A particle in a wavy disc with the harmonics 4 and 6

A hard wall follows (0.6ρ cos t, ρ sin t), with ρ = 1 − 0.05 cos 4t + 0.05 cos 6t. Bound the lowest eigenvalue λ of the continuum −∇² inside.

Bounds, including those on the sums u and v, are rounded outwards (lower ones down, upper ones up). Percentages come from the printed bounds.

The area is 0.6015π, so Faber–Krahn gives λ ≥ 9.614. In polar coordinates, these two sums solve −∇²ψ = k²ψ exactly, for k = 3.29 and 3.37:

u = J₀(3.29r) − 0.75 J₂(3.29r) cos 2θ + 0.46 J₄(3.29r) cos 4θ + 11 J₆(3.29r) cos 6θ
v = J₀(3.37r) − 0.67 J₂(3.37r) cos 2θ + 0.32 J₄(3.37r) cos 4θ + 8.3 J₆(3.37r) cos 6θ

Along the part of the wall that symmetry doesn't repeat, with each term rounded to four decimals and left out if that gives zero:

t | r, θ | u on the wall | v on the wall
0° | 0.600, 0.0° | 0.2389 − 0.2602 + 0.0149 + 0.0123 = 0.0059 | 0.2112 − 0.2397 + 0.0113 + 0.0106 = −0.0066
7.5° | 0.604, 12.4° | 0.2310 − 0.2384 + 0.0099 + 0.0035 = 0.0060 | 0.2031 − 0.2196 + 0.0075 + 0.0030 = −0.0060
15° | 0.619, 24.1° | 0.2032 − 0.1806 − 0.0018 − 0.0119 = 0.0089 | 0.1748 − 0.1662 − 0.0014 − 0.0103 = −0.0031
22.5° | 0.650, 34.6° | 0.1452 − 0.1017 − 0.0148 − 0.0171 = 0.0116 | 0.1161 − 0.0933 − 0.0112 − 0.0148 = −0.0032
30° | 0.703, 43.9° | 0.0485 − 0.0120 − 0.0260 − 0.0035 = 0.0070 | 0.0185 − 0.0110 − 0.0196 − 0.0030 = −0.0151
37.5° | 0.779, 52.0° | −0.0790 + 0.0822 − 0.0326 + 0.0356 = 0.0062 | −0.1085 + 0.0746 − 0.0245 + 0.0306 = −0.0278
45° | 0.866, 59.0° | −0.2046 + 0.1697 − 0.0289 + 0.0945 = 0.0307 | −0.2310 + 0.1526 − 0.0216 + 0.0811 = −0.0189
52.5° | 0.942, 65.3° | −0.2919 + 0.2371 − 0.0103 + 0.1268 = 0.0617 | −0.3135 + 0.2111 − 0.0077 + 0.1086 = −0.0015
60° | 0.985, 70.9° | −0.3307 + 0.2838 + 0.0179 + 0.0786 = 0.0496 | −0.3487 + 0.2509 + 0.0133 + 0.0672 = −0.0173
67.5° | 0.986, 76.0° | −0.3310 + 0.3191 + 0.0429 − 0.0206 = 0.0104 | −0.3490 + 0.2821 + 0.0319 − 0.0176 = −0.0526
75° | 0.954, 80.9° | −0.3033 + 0.3458 + 0.0558 − 0.0917 = 0.0066 | −0.3239 + 0.3072 + 0.0416 − 0.0785 = −0.0536
82.5° | 0.916, 85.5° | −0.2650 + 0.3602 + 0.0586 − 0.1145 = 0.0393 | −0.2884 + 0.3218 + 0.0438 − 0.0981 = −0.0209
90° | 0.900, 90.0° | −0.2465 + 0.3640 + 0.0584 − 0.1169 = 0.0590 | −0.2710 + 0.3259 + 0.0437 − 0.1002 = −0.0016

A fine grid with a bound on the second derivative proves u ≥ 0.0017 and v ≤ −0.0011 on the whole wall. As v(0) = 1, a nodal domain of v lies inside, so λ ≤ 3.37² = 11.3569. If u were negative somewhere inside, that nodal domain would have the level 3.29², and so by Faber–Krahn an area of at least 0.5342π. For r ≤ 0.3, |Jₘ(x)| ≤ (x/2)ᵐ/m! gives u ≥ J₀(0.987) − 0.093 > 0. The remaining area 0.5115π is too small. So u is positive, and by Barta λ ≥ 3.29² = 10.8241. Linear programs for the coefficients, which must leave a margin for the gaps in the grid, give:

highest order | lower | upper | gap/upper | time
0 | 5.8 | 16.1 | 64% | 0.2 s
2 | 10.1 | 12.0 | 16% | 0.3 s
4 | 10.1 | 12.0 | 16% | 0.3 s
8 | 10.91 | 11.28 | 3.3% | 0.5 s
14 | 11.03 | 11.19 | 1.4% | 0.6 s
22 | 11.082 | 11.141 | 0.53% | 0.7 s
34 | 11.096 | 11.127 | 0.28% | 1.0 s

The best lower bound, 11.096, beats Faber–Krahn by 15%.